Local energies for the quantum dimer model on a graph of ten sites and 17 bonds

The bonds ⟨ij⟩ are 1–2, 1–3, 2–3, 2–4, 3–4, 3–5, 4–5, 4–6, 5–6, 5–7, 5–8, 6–7, 7–8, 7–9, 8–9, 8–10, 9–10. The states are the coverings of all sites by disjoint bonds. Each way of re-pairing two dimers has amplitude −t, and adds v to the energy of the covering that allows it. Enclose the lowest eigenvalue E₀ for
  (a) t = 1; v = 5
  (b) t = 1; v = −1
  (c) t = 1; v = −2

Bounds are rounded outwards (lower ones down, upper ones up). Percentages come from the rounded numbers as printed.

(a) No off-diagonal element is positive, so by Perron–Frobenius some ground state is nonnegative and has every symmetry. Up to the site permutation (1 10)(2 9)(3 8)(4 7), the amplitudes (with their weights) are ψ₁ on [1–2 3–4 5–6 7–8 9–10] (1), ψ₂ on [1–2 3–4 5–6 7–9 8–10] (2), ψ₃ on [1–2 3–4 5–8 6–7 9–10] (2), ψ₄ on [1–2 3–5 4–6 7–9 8–10] (2), ψ₅ on [1–3 2–4 5–6 7–9 8–10] (1). The weight w counts the configurations that share an amplitude. H is symmetric for the squared norm Σ wψ², and ⟨H⟩ = Σ wψ(Hψ)/Σ wψ². On the amplitudes, H acts as
  (Hψ)₁ = 20ψ₁ − 2ψ₂ − 2ψ₃
  (Hψ)₂ = −ψ₁ + 15ψ₂ − ψ₄ − ψ₅
  (Hψ)₃ = −ψ₁ + 10ψ₃ − ψ₄
  (Hψ)₄ = −ψ₂ − ψ₃ + 10ψ₄
  (Hψ)₅ = −2ψ₂ + 10ψ₅
The row sums are 16, 12, 8, 8, 8, so E₀ ≥ 8 (Gershgorin).

For any positive ψ, the lowest level is a weighted average of the entry-by-entry ratios Hψ/ψ, as the overlap of ψ with that nonnegative ground state shows. So the least ratio is a lower bound (Barta), while ⟨H⟩ is an upper bound. ψ = (1, 1, 3, 3, 2) gives Hψ = (12, 9, 26, 26, 18), with ratios of about 12, 9, 8.67, 8.67, 9. The least gives E₀ ≥ 26/3 ≥ 8.6666, and ⟨H⟩ = (12 + 18 + 156 + 156 + 36)/(1 + 2 + 18 + 18 + 4) = 378/43 ≤ 8.7907.

ψ = (5, 5, 18, 18, 8) gives Hψ = (54, 44, 157, 157, 70), with ratios of about 10.8, 8.8, 8.72, 8.72, 8.75. The least gives E₀ ≥ 157/18 ≥ 8.7222, and ⟨H⟩ = (270 + 440 + 5652 + 5652 + 560)/(25 + 50 + 648 + 648 + 64) ≤ 8.7624.

ψ = (10, 12, 44, 45, 20) gives Hψ = (88, 105, 385, 394, 176), with ratios of about 8.8, 8.75, 8.75, 8.76, 8.8. The least gives E₀ ≥ 35/4 = 8.75, and ⟨H⟩ = (880 + 2520 + 33880 + 35460 + 3520)/(100 + 288 + 3872 + 4050 + 400) = 7626/871 ≤ 8.7555.

Hence 8.75 ≤ E₀ ≤ 8.7555, a gap of 0.44% of the trial energy's depth below the best unsymmetrized configuration (at 10). Numerically (uncertified) E₀ ≈ 8.75535, so the lower bound has 97% of the slack.

(b) Now
  (Hψ)₁ = −4ψ₁ − 2ψ₂ − 2ψ₃
  (Hψ)₂ = −ψ₁ − 3ψ₂ − ψ₄ − ψ₅
  (Hψ)₃ = −ψ₁ − 2ψ₃ − ψ₄
  (Hψ)₄ = −ψ₂ − ψ₃ − 2ψ₄
  (Hψ)₅ = −2ψ₂ − 2ψ₅
The row sums are −8, −6, −4, −4, −4, so E₀ ≥ −8.

ψ = (3, 2, 1, 1, 1) gives Hψ = (−18, −11, −6, −5, −6), with ratios −6, −5.5, −6, −5, −6. The least gives E₀ ≥ −6, and ⟨H⟩ = (−54 − 44 − 12 − 10 − 6)/(9 + 8 + 2 + 2 + 1) = −63/11 ≤ −5.7272.

ψ = (20, 11, 7, 5, 6) gives Hψ = (−116, −64, −39, −28, −34), with ratios of about −5.8, −5.82, −5.57, −5.6, −5.67. The least gives E₀ ≥ −64/11 ≥ −5.8182, and ⟨H⟩ = (−2320 − 1408 − 546 − 280 − 204)/(400 + 242 + 98 + 50 + 36) = −2379/413 ≤ −5.7602.

ψ = (85, 47, 28, 20, 25) gives Hψ = (−490, −271, −161, −115, −144), with ratios of about −5.76, −5.77, −5.75, −5.75, −5.76. The least gives E₀ ≥ −271/47 ≥ −5.7660, and ⟨H⟩ = (−41650 − 25474 − 9016 − 4600 − 3600)/(7225 + 4418 + 1568 + 800 + 625) ≤ −5.7625.

Hence −5.7660 ≤ E₀ ≤ −5.7625, a gap of 0.20% of the trial energy's depth below the best unsymmetrized configuration (at −4). Numerically E₀ ≈ −5.76251, so the lower bound has over 99% of the slack.

(c) Now
  (Hψ)₁ = −8ψ₁ − 2ψ₂ − 2ψ₃
  (Hψ)₂ = −ψ₁ − 6ψ₂ − ψ₄ − ψ₅
  (Hψ)₃ = −ψ₁ − 4ψ₃ − ψ₄
  (Hψ)₄ = −ψ₂ − ψ₃ − 4ψ₄
  (Hψ)₅ = −2ψ₂ − 4ψ₅
The row sums are −12, −9, −6, −6, −6, so E₀ ≥ −12.

ψ = (4, 2, 1, 1, 1) gives Hψ = (−38, −18, −9, −7, −8), with ratios −9.5, −9, −9, −7, −8. The least gives E₀ ≥ −19/2 = −9.5, and ⟨H⟩ = (−152 − 72 − 18 − 14 − 8)/(16 + 8 + 2 + 2 + 1) = −264/29 ≤ −9.1034.

ψ = (17, 7, 4, 3, 3) gives Hψ = (−158, −65, −36, −23, −26), with ratios of about −9.29, −9.29, −9, −7.67, −8.67. The least gives E₀ ≥ −158/17 ≥ −9.2942, and ⟨H⟩ = (−2686 − 910 − 288 − 138 − 78)/(289 + 98 + 32 + 18 + 9) = −2050/223 ≤ −9.1928.

ψ = (88, 35, 19, 11, 14) gives Hψ = (−812, −323, −175, −98, −126), with ratios of about −9.23, −9.23, −9.21, −8.91, −9. The least gives E₀ ≥ −323/35 ≥ −9.2286, and ⟨H⟩ = (−71456 − 22610 − 6650 − 2156 − 1764)/(7744 + 2450 + 722 + 242 + 196) = −7474/811 ≤ −9.2157.

Hence −9.2286 ≤ E₀ ≤ −9.2157, a gap of 1.1% of the trial energy's depth below the best unsymmetrized configuration (at −8). Numerically E₀ ≈ −9.2164, so the lower bound has 95% of the slack.